Ising model on the 1/5-depleted square lattice, with J₁, J₁′, J₂, J₃′ and h

The infinite 1/5-depleted square lattice consists of the integer points (x, y) with x + 2y not divisible by 5, with metric R² = x² + y². Each site has a spin σ = ±1, and H = Σ J σᵢσⱼ − Σ h σᵢ, counting each pair once, with couplings labelled by symmetry class.

class | R² | example | pairs per site
1 | 1 | (1,0) to (2,0) | 1
1′ | 1 | (0,1) to (1,1) | 1/2
2 | 2 | (1,0) to (0,1), ends share no class-1 neighbours | 1
3′ | 4 | (−1,0) to (1,0), no site at its midpoint | 1/2

Bound the ground-state energy per site, E₀, for (J₁, J₁′, J₂, J₃′, h) = (4, 4, 1, 1, 5), (6, −6, 3, 2, 19), (3, 2, 2, 2, 8), (3, 2, 2, 1, 9), (4, 1, 1, 1, 1) and (−5, 1, −2, 5, 2).

With spatial averages M = ⟨σ⟩ and C = ⟨σᵢσⱼ⟩, the energy per site is E = J₁C₁ + (1/2)J₁′C₁′ + J₂C₂ + (1/2)J₃′C₃′ − hM. An inequality that holds in every state of a small cluster can be averaged over all the cluster's symmetry images. That makes it a linear constraint on these moments in any configuration, periodic or not. Below, a, b, c, … are the values on a cluster's sites, in order, and brackets give the classes of their pairs. Each step adds a constraint that the last optimum violates, and minimizes E again. The steps were picked from a wider search, with the final certificate known.

For (4, 4, 1, 1, 5), E = −5M + 4C₁ + 2C₁′ + C₂ + (1/2)C₃′. Term by term, E ≥ −25/2 at the moments (M, C₁, C₁′, C₂, C₃′) = (1, −1, −1, −1, −1).
On the pair a (1,0), b (2,0) [in class 1], L₁ = ⟨(1−a)(1−b)⟩ = 1 − 2M + C₁ ≥ 0. It was −2 at the last optimum; now linear programming gives E ≥ −15/2 at (0, −1, −1, −1, −1).
On the right triangle a (1,0), b (0,1), c (1,1) [ac in class 1; bc in 1′; ab in 2], ⟨(a+b+c)²⟩ = 3 + 2C₁ + 2C₁′ + 2C₂ ≥ 1, as the sum is odd, so L₂ = 1 + C₁ + C₁′ + C₂ ≥ 0. It was −2; now E ≥ −11/2 at (0, −1, −1, 1, −1).
On (−1,0), (1,0), (0,1) [ac, bc in 2; ab in 3′], (a+b−c)² ≥ 1 gives L₃ = 1 − 2C₂ + C₃′ ≥ 0. It was −2; now E ≥ −5 at (1/2, 0, −1, 0, −1).
On (0,1), (1,1) [in class 1′], L₄ = ⟨(1−a)(1−b)⟩ = 1 − 2M + C₁′ ≥ 0. It was −1; now E ≥ −19/4 at (1/4, −1/2, −1/2, 0, −1).
On (−1,0), (1,0) [in class 3′], L₅ = ⟨(1−a)(1−b)⟩ = 1 − 2M + C₃′ ≥ 0. It was −1/2; now E ≥ −47/10 at (1/5, −3/5, −3/5, 1/5, −3/5).
The certificate is E + 47/10 = (11/5)L₁ + (9/5)L₂ + (2/5)L₃ + (1/5)L₄ + (1/10)L₅, in which no term is negative. From above, a search of periodic cells suggests σ = −1 only where 4x + 3y ≡ 1, 2, 3, 12, 13, 14, 19, 21 mod 25 (20-site cell). Per cell 16 of 20, 8 of 10, 8 of 20 and 8 of 10 pairs are antiparallel, which matches the optimum, so E₀ = −47/10.
Relative to the ordering energy (a uniformly random configuration’s energy minus this one’s), 47/10, the gap went 166%, 60%, 17%, 6.4%, 1.1%, 0, and dropping one constraint reopens it to 60% (L₁), 60% (L₂), 17% (L₃), 2.8% (L₄) or 1.1% (L₅). For general couplings the multipliers are (3J₁ − J₁′ − J₂ − J₃′ + h)/5 on L₁, (2J₁ + J₁′ + J₂ + J₃′ − h)/5 on L₂, (2J₁ + J₁′ − 4J₂ + J₃′ − h)/10 on L₃, (3J₁′ + 2h − 4J₁ − 2J₂ − 2J₃′)/10 on L₄ and (4J₂ + 4J₃′ + h − 2J₁ − J₁′)/10 on L₅. Varying h alone, the proof holds for 4 ≤ h ≤ 9. Below 4 the structure is beaten by σ = −1 only where 2x − y ≡ 1, 4, 7, 8 mod 10 (8-site cell), with moments (0, −1, 0, 0, −1). Above 9 it is beaten by σ = −1 only where 2x − y ≡ 1, 4, 8 mod 10 (8-site cell), with moments (1/4, −1/2, −1/2, 0, −1/2).

For (6, −6, 3, 2, 19), E = −19M + 6C₁ − 3C₁′ + 3C₂ + C₃′. With L₁ to L₅, E ≥ −18 at (1, 1, 1, −1, 1).
On (1,0), (0,1) [in class 2], L₆ = ⟨(1−a)(1−b)⟩ = 1 − 2M + C₂ ≥ 0. It was −2; now E ≥ −13 at (0, −1, 1, −1, −1).
On the sites of L₃, (a+b+c)² ≥ 1 gives L₇ = 1 + 2C₂ + C₃′ ≥ 0. It was −2; now E ≥ −38/3 at (1/3, −1/3, 1, −1/3, −1/3).
On the square a (0,−1), b (−1,0), c (1,0), d (0,1) [ab, ac, bd, cd in 2; ad, bc in 3′], ⟨(a+b+c+d−1)²⟩ = 5 − 8M + 8C₂ + 4C₃′ ≥ 1, so L₈ = 1 − 2M + 2C₂ + C₃′ ≥ 0. It was −2/3; now E ≥ −25/2 at (1/2, 0, 1, 0, 0).
The certificate is E + 25/2 = 6L₁ + (3/4)L₅ + (5/2)L₆ + (1/4)L₈ + 3(1 − C₁′). Take σ = −1 only where 3x + y ≡ 2, 3 mod 10 (8-site cell). Per cell 4 of 8, 0 of 4, 4 of 8 and 2 of 4 pairs are antiparallel, which matches the optimum, so E₀ = −25/2.
Relative to the ordering energy, 25/2, the gap went 44%, 4.0%, 1.3%, 0, and dropping one constraint reopens it to 92% (L₁), 4.0% (L₅), 20% (L₆) or 1.3% (L₈). As C₂ = −(1/2)L₅ + (1/2)L₈, any configuration within ε of E₀ has −(2/3)ε ≤ C₂ ≤ 2ε.

For (3, 2, 2, 2, 8), E = −8M + 3C₁ + C₁′ + 2C₂ + C₃′. With L₁ to L₈, E ≥ −9/2 at (1/4, −1/2, −1/2, 0, −1/2).
The certificate is E + 9/2 = (5/2)L₁ + (1/2)L₂ + (1/2)L₄ + (1/4)L₅ + (3/4)L₈. Take σ = −1 only where 2x − y ≡ 1, 4, 8 mod 10 (8-site cell). Per cell 6 of 8, 3 of 4, 4 of 8 and 3 of 4 pairs are antiparallel, which matches the optimum, so E₀ = −9/2.
Relative to the ordering energy, 9/2, dropping one constraint reopens the gap to 56% (L₁), 11% (L₂), 11% (L₄), 1.2% (L₅) or 11% (L₈). The simpler choice of σ = −1 only where 2x − y ≡ 2 mod 5 (4-site cell) has moments (1/2, 0, 0, 0, 0), so the certificate's nonzero term is L₂ = 1, and it lies (1/2)·1 = 1/2 above the lower bound.

For (3, 2, 2, 1, 9), E = −9M + 3C₁ + C₁′ + 2C₂ + (1/2)C₃′. With L₁ to L₈, E ≥ −29/6 at (1/3, −1/3, −1/3, −1/3, 1/3).
The certificate is E + 29/6 = (8/3)L₁ + (1/3)L₂ + (2/3)L₄ + (2/3)L₆ + (1/2)L₈. Take σ = −1 only where 2x − y ≡ 1, 4, 8, 12 mod 15 (12-site cell). Per cell 8 of 12, 4 of 6, 8 of 12 and 2 of 6 pairs are antiparallel, which matches the optimum, so E₀ = −29/6.
Relative to the ordering energy, 29/6, dropping one constraint reopens the gap to 76% (L₁), 14% (L₂), 14% (L₄), 5.5% (L₆) or 6.9% (L₈). For general couplings the multipliers are (4J₁ − J₁′ − 2J₂ + J₃′ + h)/6 on L₁, (2J₁ + J₁′ + 2J₂ − J₃′ − h)/6 on L₂, (2J₁′ + J₃′ + h − 2J₁ − 2J₂)/6 on L₄, (4J₂ + h − 2J₁ − J₁′ − 5J₃′)/6 on L₆ and J₃′/2 on L₈. Varying h alone, the proof holds for 5 ≤ h ≤ 11. Below 5 the structure is beaten by σ = −1 only where 2x − y ≡ 1, 4, 7, 8 mod 10 (8-site cell), with moments (0, −1, 0, 0, −1). Above 11 it is beaten by σ = −1 only where 2x − y ≡ 2 mod 5 (4-site cell), with moments (1/2, 0, 0, 0, 0).

For (4, 1, 1, 1, 1), E = −M + 4C₁ + (1/2)C₁′ + C₂ + (1/2)C₃′. With L₁ to L₈, E ≥ −9/2 at (0, −1, 0, 0, −1).
The certificate is E + 9/2 = (1/4)L₁ + (1/2)L₂ + (1/4)L₈ + (13/4)(1 + C₁) + (1/4)(1 + C₃′). Take σ = −1 only where 2x − y ≡ 1, 4, 7, 8 mod 10 (8-site cell). Per cell 8 of 8, 2 of 4, 4 of 8 and 4 of 4 pairs are antiparallel, which matches the optimum, so E₀ = −9/2.
Relative to the ordering energy, 9/2, dropping one constraint reopens the gap to 11% (L₂). Dropping just L₁ or L₈ costs nothing. The simpler choice of σ = −1 only where 2x − y ≡ 1, 4 mod 5 (4-site cell) has moments (0, −1, 1, −1, 1), so the certificate's nonzero term is 1 + C₃′ = 2, and it lies (1/4)·2 = 1/2 above the lower bound.

For (−5, 1, −2, 5, 2), E = −2M − 5C₁ + (1/2)C₁′ − 2C₂ + (5/2)C₃′. With L₁ to L₈, E ≥ −8 at (0, 1, −1, 0, −1).
On the sites of L₂, (b+c−a)² ≥ 1 gives L₉ = 1 − C₁ + C₁′ − C₂ ≥ 0. It was −1; now E ≥ −15/2 at (0, 1, 0, 0, −1).
The certificate is E + 15/2 = (3/4)L₃ + L₅ + (1/2)L₉ + (9/2)(1 − C₁) + (3/4)(1 + C₃′). Take σ = −1 only where 2x − y ≡ 1, 2, 3, 4 mod 10 (8-site cell). Per cell 0 of 8, 2 of 4, 4 of 8 and 4 of 4 pairs are antiparallel, which matches the optimum, so E₀ = −15/2.
Relative to the ordering energy, 15/2, the gap went 6.7%, 0, and dropping one constraint reopens it to 20% (L₃), 2.2% (L₅) or 6.7% (L₉). As C₂ = −(1/2)L₃ + (1/2)(1 + C₃′), any configuration within ε of E₀ has −(2/3)ε ≤ C₂ ≤ (2/3)ε.

The searches whose results were kept took 0.4 s.